The monomer–dimer gas on a two-dimensional net with coordination 3, 4 and 5

The infinite net has sites A, B, C and D in each cell (r₁,r₂). The bonds are A–A(0,1), A–B(−1,0), A–D, A–D(0,−1), B–B(0,1), B–D, C–C(0,1), C–D and their translates, where a bare letter means cell 0. Dimers cover bonds, no two sharing a site, with activity z = 1. Bound the pressure p = lim (ln Z)/N per site.

Bounds are rounded outwards (lower ones down, upper ones up). Gaps and percentages come from the printed numbers.

By Heilmann–Lieb the matching polynomial's roots are real, with squares x ≤ 4(5 − 1) = 16. So p is the mean of g(x) = ½ ln(1 + x), whose derivatives alternate in sign. By Godsil, ⟨xᵏ⟩ counts closed walks of length 2k on the tree of self-avoiding paths.

From A, the paths of 1, 2, … steps number 5, 17, 49, 142, 420, and the closed walks of 2, 4, … steps 5, 5² + 2×4 + 3×3 = 42, 5³ + 2×5×17 + 2×4² + 3×3² + 49 = 403, then 4109 and 43402.
From B, the paths of 1, 2, … steps number 4, 13, 44, 134, 388, and the closed walks of 2, 4, … steps 4, 4² + 4 + 3×3 = 29, 4³ + 2×4×13 + 4² + 3×3² + 44 = 255, then 2470 and 25315.
From C, the paths of 1, 2, … steps number 3, 7, 21, 68, 212, and the closed walks of 2, 4, … steps 3, 3² + 2×2 + 3 = 16, 3³ + 2×3×7 + 2×2² + 3² + 21 = 107, then 831 and 7202.
From D, the paths of 1, 2, … steps number 4, 13, 40, 122, 352, and the closed walks of 2, 4, … steps 4, 4² + 2×4 + 3 + 2 = 29, 4³ + 2×4×13 + 2×4² + 3² + 2² + 40 = 253, then 2426 and 24617.
With one ring of 3 bonds per cell, the mean first departs from that on the tree of all non-reversing paths at k = 3: 256 − 6×1/4 = 509/2.

For k = 0, 1, …, the moments mₖ = ⟨xᵏ⟩ begin 1, 4, 29, 509/2, 2459, 25134, 532555/2, 2890647. The means of (16 − x)xᵏ begin 12, 35, 419/2, 1613, 14210, 271733/2.

A Gauss, Radau or Lobatto rule replaces the spectrum by a few weighted nodes with the same moments up to order K, fixing none, one or both ends of x's range as nodes. The others are the roots of a polynomial that is orthogonal under the weight which vanishes at those ends. The rule integrates a Hermite interpolant of g, whose remainder has one sign, so rules with a node at 0 give lower bounds and the others upper bounds.
K = 1: Lobatto gives (3/4) g(0) + (1/4) g(16), so p ≥ 0.354.
   Gauss gives g(4), so p ≤ 0.805.
K = 2: Radau gives (13/29) g(0) + (16/29) g(29/4), so p ≥ 0.582.
   Radau gives (144/157) g(35/12) + (13/157) g(16) ≈ 0.6261 + 0.1173, so p ≤ 0.744.
K = 3: Lobatto gives 0.3845 g(0) + 0.5839 g(419/70) + (177/5608) g(16) ≈ 0 + 0.5675 + 0.0447, so p ≥ 0.612.
   Gauss, from the roots of 26x² − 277x + 354, gives 0.6727 g(1.485) + 0.3273 g(9.169) ≈ 0.306 + 0.380, so p ≤ 0.686.
K = 4: Radau, from the roots of 236x² − 3274x + 8721, gives (823/2907) g(0) + 0.5040 g(3.596) + 0.2129 g(10.28) ≈ 0 + 0.384 + 0.258, so p ≥ 0.642.
   Radau, from the roots of 5156x² − 48094x + 50259, gives 0.6098 g(1.199) + 0.37785 g(8.1286) + 0.01233 g(16) ≈ 0.2403 + 0.4178 + 0.0175, so p ≤ 0.676.
K = 5: Lobatto, from the roots of 50259x² − 637706x + 1500904, gives 0.25903 g(0) + 0.48374 g(3.1216) + 0.25271 g(9.567) + 0.0045189 g(16) ≈ 0 + 0.3425 + 0.2979 + 0.0064, so p ≥ 0.646.
   Gauss, from the roots of 14814x³ − 249736x² + 1018574x − 602115, gives 0.4683 g(0.7093) + 0.3771 g(5.265) + 0.1546 g(10.88) ≈ 0.126 + 0.346 + 0.191, so p ≤ 0.663.
K = 6: Radau, from the roots of 602115x³ − 11986278x² + 66867202x − 92310473, gives 0.2081 g(0) + 0.3940934 g(2.066592) + 0.27722123 g(6.5997193) + 0.1206325 g(11.24065) ≈ 0 + 0.2208040 + 0.2811178 + 0.1510779, so p ≥ 0.6529.
   Radau, from the roots of 12440797x³ − 196359402x² + 730696478x − 375340631, gives 0.43561 g(0.60972) + 0.380087 g(4.74457) + 0.1827 g(10.43) + 0.001600 g(16) ≈ 0.10369 + 0.33224 + 0.22255 + 0.00227, so p ≤ 0.6608.

Gaps are relative to the last row's midpoint, p ≈ 0.656, and some odd K are skipped.
K | p ≥ | p ≤ | gap/p
6 | 0.6529 | 0.6608 | 1.2%
7 | 0.6540 | 0.6580 | 0.61%
8 | 0.6554 | 0.6575 | 0.32%
10 | 0.65610 | 0.65664 | 0.082%
12 | 0.65626 | 0.65642 | 0.024%
14 | 0.656312 | 0.656354 | 0.0064%
15 | 0.656317 | 0.656340 | 0.0035%
These rules and 15 exact moments took 3 s. The Mayer series begins 2 − 29/4 + 509/12 − 2459/8 ≈ −270.2, with growing terms. Over a range of z, K = 8 gives:
z | p ≥ | p ≤
1/4 | 0.297901 | 0.297919
1/2 | 0.45655 | 0.45683
1 | 0.6554 | 0.6575
2 | 0.8877 | 0.8964
4 | 1.143 | 1.169
10 | 1.504 | 1.570

The covered share of the sites is ρ = ⟨zx/(1 + zx)⟩. Its derivatives in x alternate too, and the rules without the top node are Padé approximants. These are the first few.
ρ ≤ 4z/(1 + 4z) = 0.8000
ρ ≥ 16z/(4 + 29z) ≥ 0.4848
ρ ≤ (104z + 354z²)/(26 + 277z + 354z²) ≤ 0.6972
ρ ≥ (944z + 6252z²)/(236 + 3274z + 8721z²) ≥ 0.5883
ρ ≤ (59256z + 569338z² + 602115z³)/(14814 + 249736z + 1018574z² + 602115z³) ≤ 0.6529
K = 15 gives 0.63047 ≤ ρ ≤ 0.63068. The Bethe approximation, which ignores rings, gives p ≈ 0.65722, and that lies 0.13% of p above the upper bound.